Random pinning in a harmonic tetragonal lattice: the zero-point energy

Atoms of mass 1 on the infinite tetragonal lattice (square layers directly above one another) have one displacement x each. A site has 4 in-plane bonds and 2 interlayer bonds. A bond costs ½K(x_i − x_j)², with K = 2 (in-plane) and 1 (interlayer), and each site has a tether 4x². Independently, with probability 3/4, each tether is removed.
Bound the quantum ground-state energy per atom, e, with ħ = 1.

Bounds and ranges, including those in percent, are rounded outwards (lower ends down, upper ends up). Gaps and other percentages come from the printed bounds.

Let ξ = 1 or 0 be the factor on a tether's stiffness, so that ξ_k = ⟨ξᵏ⟩ = 1/4 for every k ≥ 1. With D the force-constant matrix in mass-weighted coordinates, e = ½ tr √D per atom. This is 2.105912 to 2.105913 if every ξ = 1, and 1.537733 to 1.537794 if every ξ = 0. It is jointly concave in the ξ's and, as a trace norm, jointly convex in their square roots. By Jensen's inequality, the uniform crystal with ξ = 1/4 gives e ≤ 1.702, and that with ξ = 1/16 = ⟨√ξ⟩² gives e ≥ 1.581. Raising one ξ lowers D^(−1/2), and with it the slope of e in any other, so e is also concave in the probability. Two pure domains thus give e ≥ 1/4 × 2.105912 + 3/4 × 1.537733 ≥ 1.679.

At most μ₀ = 1 mode per atom can have ω > 0. The moments μ_k = tr Dᵏ per atom are sums over closed walks on the atoms. Staying has the weight (10 + 8ξ)/m, and stepping along a bond −K/m. Using one tether j times brings a factor ξ_j:
μ₁ = 10 + 8ξ₁ = 12
μ₂ = 118 + 160ξ₁ + 64ξ₂ = 174
μ₃ = 1540 + 2832ξ₁ + 1920ξ₂ + 512ξ₃ = 2856
μ₄ = 21574 + 49280ξ₁ + 43008ξ₂ + 2304ξ₁² + 20480ξ₃ + 4096ξ₄ = 50934

Now 2e sums ω over the modes, and μ_k sums ω²ᵏ. By Hölder's inequality, e ≤ ½√(μ₀μ₁) ≤ 1.7321 and e ≥ ½√(μ₁³/μ₂) ≥ 1.5756. Polynomials that are nonnegative for ω ≥ 0 and have no odd power beyond ω, summed over the modes, do better:
(ω − 3)²(ω − 4)²(ω² + 14ω + 61) = ω⁶ − 62ω⁴ + 2245ω² − 8232ω + 8784 ≥ 0, so 16464e ≤ 8784μ₀ + 2245μ₁ − 62μ₂ + μ₃, or e ≤ 1.6881.
ω(ω − 3)²(ω − 4)²(61ω³ + 854ω² + 4309ω + 8232) = 61ω⁸ − 3194ω⁶ + 64621ω⁴ − 762480ω² + 1185408ω ≥ 0, so 2370816e ≥ 762480μ₁ − 64621μ₂ + 3194μ₃ − 61μ₄, or e ≥ 1.6537.

Such polynomials with n double roots need the moments up to μ_2n, and the best roots are Gauss nodes. The moments are exact, from an expansion in the fluctuations of ξ with the listed number of terms.
n | μ_2n/μ_(2n−1) | terms | e ≥ | e ≤ | gap/upper bound | seconds from n − 1 to n
2 | 17.8 | 38 | 1.6644 | 1.6870 | 1.3% | 0.003
3 | 19.6 | 154 | 1.6773 | 1.6832 | 0.35% | 0.004
4 | 20.6 | 596 | 1.68064 | 1.68247 | 0.11% | 0.008
5 | 21.2 | 2260 | 1.68165 | 1.68230 | 0.039% | 0.02
6 | 21.6 | 8445 | 1.682006 | 1.682252 | 0.015% | 0.06
8 | 22.2 | 114658 | 1.682192 | 1.682233 | 0.0024% | 1
10 | 22.6 | 1523365 | 1.682223 | 1.682231 | 0.00048% | 23
In all, 1.682223 ≤ e ≤ 1.682231.

The random mixture lies 0.142% to 0.147% above two pure domains. At other probabilities, with n = 9:
probability | μ₁ | μ₂ | e ≥ | e ≤ | excess over domains
0.1 | 17.2 | 319.6 | 2.050015 | 2.050016 | 0.044% to 0.045%
0.25 | 16 | 286 | 1.965867 | 1.965868 | 0.101% to 0.102%
0.5 | 14 | 230 | 1.824723 | 1.824725 | 0.157% to 0.160%
0.9 | 10.8 | 140.4 | 1.595812 | 1.595885 | 0.075% to 0.084%